Weighted clusters for a compass-type model on the frustrated bilayer kagome lattice, K = (1, 1, 1)

Spins 1/2 with Pauli matrices σ = (X, Y, Z) sit on the infinite frustrated bilayer kagome lattice. Its 2D cell has six sites (A1 to A6), and A3(−1,1) is A3 shifted by (−1,1) cells. Each cell's 27 bonds form three symmetry classes:
class 1, K₁ = 1: x-bonds A1–A3, A1–A3(−1,1), A1–A4, A1–A4(0,1), A3–A4, A3–A4(1,0); y-bonds A2–A5, A2–A5(1,−1), A2–A6, A2–A6(1,0), A5–A6, A5–A6(0,1) (in a layer, making separate nets)
class 2, K₂ = 1: z-bonds A1–A5, A2–A3, A4–A6 (rungs, making dimers)
class 3, K₃ = 1: x-bonds A1–A2, A1–A6(0,1), A2–A4(1,0), A3–A5(1,−1), A3–A6, A4–A5; y-bonds A1–A2(−1,1), A1–A6, A2–A4, A3–A5, A3–A6(1,0), A4–A5(0,−1) (diagonals between the layers, making a connected net)
H = Σ K σᵞᵢσᵞⱼ counts each bond once. Here γ is the bond's own axis. Bound the ground-state energy per site, e.

Bounds are rounded outwards (lower ones down, upper ones up), and a tiny safety margin can shift even round values. Unless stated otherwise, gaps and percentages come from the printed numbers.

Let k₁, k₂, k₃ be the means of ⟨σᵞσᵞ⟩ over each class. Then e = 2k₁ + 0.5 k₂ + 2k₃. A symmetry that permutes the bonds' axes permutes X, Y and Z with them, by a rotation that includes time reversal if the permutation is odd. A site's half of its bonds splits by axis into anticommuting sums, with norms (3, 1, 0.5) at A1. Their squares add, so e ≥ −√(3² + 1² + 0.5²) ≥ −3.2016.

Any state bounds e from above. These repeat a unit along the given cell vectors, perhaps with commuting or disjoint gates on top, so that interval arithmetic can evaluate them on the infinite lattice.
optimized unit | repeated by | e ≤
18 unentangled spins | (1,1) (1,−2) | −1.5072
18 spins with 81 commuting gates exp(−iθSᶻSᶻ), one a bond, in local axes | (1,1) (1,−2) | −1.6264
one 16-site and one 2-site cluster | (1,1) (1,−2) | −1.5978
one 16-site and one 2-site cluster joined by three 4-site gates | (1,1) (1,−2) | −1.6214

For Anderson's cluster bound, spread one cell's total couplings, 12 for k₁, 3 for k₂ and 12 for k₃, over the matching terms in a cluster, to make an operator W. Averaged over its symmetry copies, ⟨W⟩ = 6e in the ground state, so e ≥ λ/6 for its lowest eigenvalue λ. The weights can be tuned, and other terms added with weights that cancel over equivalent places, since neither changes that average. These are six of 47 clusters tried with tuned weights, each the best trade-off of bound and simplicity in its size range, except II, picked as a weaker contrast:
I, a 5-site simplex: A1, A2, A4, A5, A6
II, a class-2 bond with four of its eight neighbours: A1, A5, A2, A3, A4(0,1), A6(0,1)
III, a 6-site simplex with one of its twelve neighbours: A1, A2, A3, A4, A5, A6, A2(−1,1)
IV, a 6-site simplex with three of its twelve neighbours: A1, A2, A3, A4, A5, A6, A2(−1,1), A3(−1,1), A4(0,1)
V, a 6-site simplex with five of its twelve neighbours: A1, A2, A3, A4, A5, A6, A2(−1,1), A3(−1,1), A4(0,1), A6(0,1), A1(0,−1)
VI, a class-1 triangle with nine of its 15 neighbours: A1, A3, A4, A2, A5, A6, A1(0,−1), A4(1,0), A3(−1,1), A3(−1,0), A4(0,1), A1(1,−1)

The table has certified lower bounds on e, with the number of free weights in brackets. The gap is from a row's best bound to the best trial state's energy, relative to that energy's magnitude, 1.6264.
cluster | sites | bonds by class | equal weights | tuned weights | added pair terms | added four-site terms | gap | seconds
I | 5 | 4+2+4 | −2.1911 | −2.0040 (7) | −1.9475 (22) | −1.9429 (72) | 19% | 0.2
II | 6 | 4+3+4 | −2.8553 | −2.8525 (1) | −2.6924 (2) | none free | 66% | 0.3
III | 7 | 7+3+7 | −2.0757 | −1.8906 (14) | −1.8565 (44) | not run | 14% | 0.5
IV | 9 | 10+4+10 | −1.9180 | −1.8247 (21) | −1.7935 (84) | not run | 10% | 5
V | 11 | 13+5+13 | −1.9001 | −1.7833 (28) | −1.7581 (129) | not run | 8.1% | 39
VI | 12 | 15+3+12 | −1.8666 | −1.7982 (7) | −1.7769 (30) | not run | 9.3% | 10
On V, tuned weights close 43% of the gap from −1.9001 and added pair terms 9.2%. The 5 sites of I beat the 6 of II by 0.7495.

Number the sites of VI from 1 to 12. Each row's terms share its weight evenly.
for | terms | equal weight | mean in a ground state of that W | tuned weight
k₁ | 1–2, 1–3, 2–3 | 2.4 | −0.295 | 3.9
k₁ | 1–9, 2–8, 3–7 | 2.4 | −0.401 | 0.6
k₁ | 1–11, 2–12, 3–10 | 2.4 | 0.013 | 1.3
k₁ | 4–5, 4–6, 5–6 | 2.4 | −0.228 | 5.2
k₁ | 7–10, 8–12, 9–11 | 2.4 | −0.565 | 1
k₂ | 1–5, 2–4, 3–6 | 3 | −0.253 | 3
k₃ | 1–4, 2–6, 3–5 | 3 | −0.632 | 3.9
k₃ | 1–6, 2–5, 3–4 | 3 | −0.415 | 4.6
k₃ | 4–8, 5–9, 6–7 | 3 | −0.700 | 1.8
k₃ | 4–12, 5–11, 6–10 | 3 | −0.551 | 1.7
Equal weights let k₁ be −0.565 on 7–10 but 0.013 on the equivalent 1–11. Tuning gives these two terms the weights 0.33 and 0.43, and both means become −0.281 in a mixture of the tuned W's lowest states. With these rounded weights, interval Cholesky factorization proves W ≥ −10.7920, so e ≥ −1.7987. The table's −1.7982 comes from a separate certificate, with the weights tuned to seven decimals.

That optimum still tells apart operators that the lattice makes equivalent. Added terms equalize the sets (a), (b) and (c) in turn, each the best of up to four tried, using ten of the 23 further free weights.
set | added terms | mean just before its turn | weight
(a) | Y₁Y₄, Y₂Y₆, Y₃Y₅ | 0.260 | 1
(a) | X₁X₆, X₂X₅, X₃X₄ | 0.279 | 1
(a) | Y₄Y₈, Y₆Y₇, Y₅Y₉ | 0.060 | −1.3
(a) | X₆X₁₀, X₅X₁₁, X₄X₁₂ | 0.184 | −0.7
(b) | Y₁Y₂, Y₁Y₃, Y₂Y₃ | −0.146 | 0
(b) | Y₁Y₉, Y₂Y₈, Y₃Y₇ | −0.051 | 0.6
(b) | Y₁Y₁₁, Y₃Y₁₀, Y₂Y₁₂ | −0.171 | −0.3
(b) | X₄X₅, X₄X₆, X₅X₆ | −0.134 | 0.3
(b) | Y₇Y₁₀, Y₉Y₁₁, Y₈Y₁₂ | −0.236 | −0.6
(c) | Z₁Z₄, Z₂Z₆, Z₃Z₅ | 0.103 | −0.5
(c) | Z₁Z₆, Z₂Z₅, Z₃Z₄ | 0.098 | −0.4
(c) | Z₄Z₈, Z₆Z₇, Z₅Z₉ | 0.168 | 0.8
(c) | Z₆Z₁₀, Z₅Z₁₁, Z₄Z₁₂ | 0.115 | 0.1
The ten earlier weights are now 3.8, 0.8, 1.7, 4.9, 0.8, 3, 4.2, 4.6, 1.5, 1.7. With this rounding, W ≥ −10.6960, so e ≥ −1.7827, a gain of 0.016. With unrounded weights, the three steps bring 36%, 34% and 30% of the gain. The table's −1.7769 comes from a separate certificate, with all 30 free weights tuned to seven decimals.

The best lower bound is the table's entry for V with added pair terms, whose certificate isn't printed. So −1.7581 ≤ e ≤ −1.6264, which is 0.1192 to 0.2509 below the unentangled state's −1.5072.
uncertified mean | optimum of cluster V | best trial state | difference × coefficient in e
k₁ | −0.2775 | −0.2843 | −0.0136
k₂ | −0.2153 | −0.1767 | 0.0193
k₃ | −0.5477 | −0.4847 | 0.1260
The last column adds up to 0.1317, which is cluster V's gap.

Retuning cluster V, without added terms, at other values of K₂ gives these bounds, beside its uncertified means:
K₂ | e ≥ | k₁ | k₂ | k₃
0.25 | −1.7304 | −0.28 | −0.07 | −0.58
0.5 | −1.7420 | −0.28 | −0.12 | −0.57
0.75 | −1.7596 | −0.28 | −0.17 | −0.57
1.25 | −1.8130 | −0.27 | −0.26 | −0.55
1.5 | −1.8487 | −0.27 | −0.31 | −0.54
2 | −1.9382 | −0.26 | −0.41 | −0.51
Used as a trial state at another K₂, the original ground state has energy e + (0.5 k₂)(K₂ − 1), which can't be below that row's bound. Since e ≤ −1.6264, K₂ = 2 gives k₂ ≥ (−1.9382 + 1.6264)/0.5 ≥ −0.624 and K₂ = 0.25 gives k₂ ≤ (−1.7304 + 1.6264)/(−0.375) ≤ 0.278.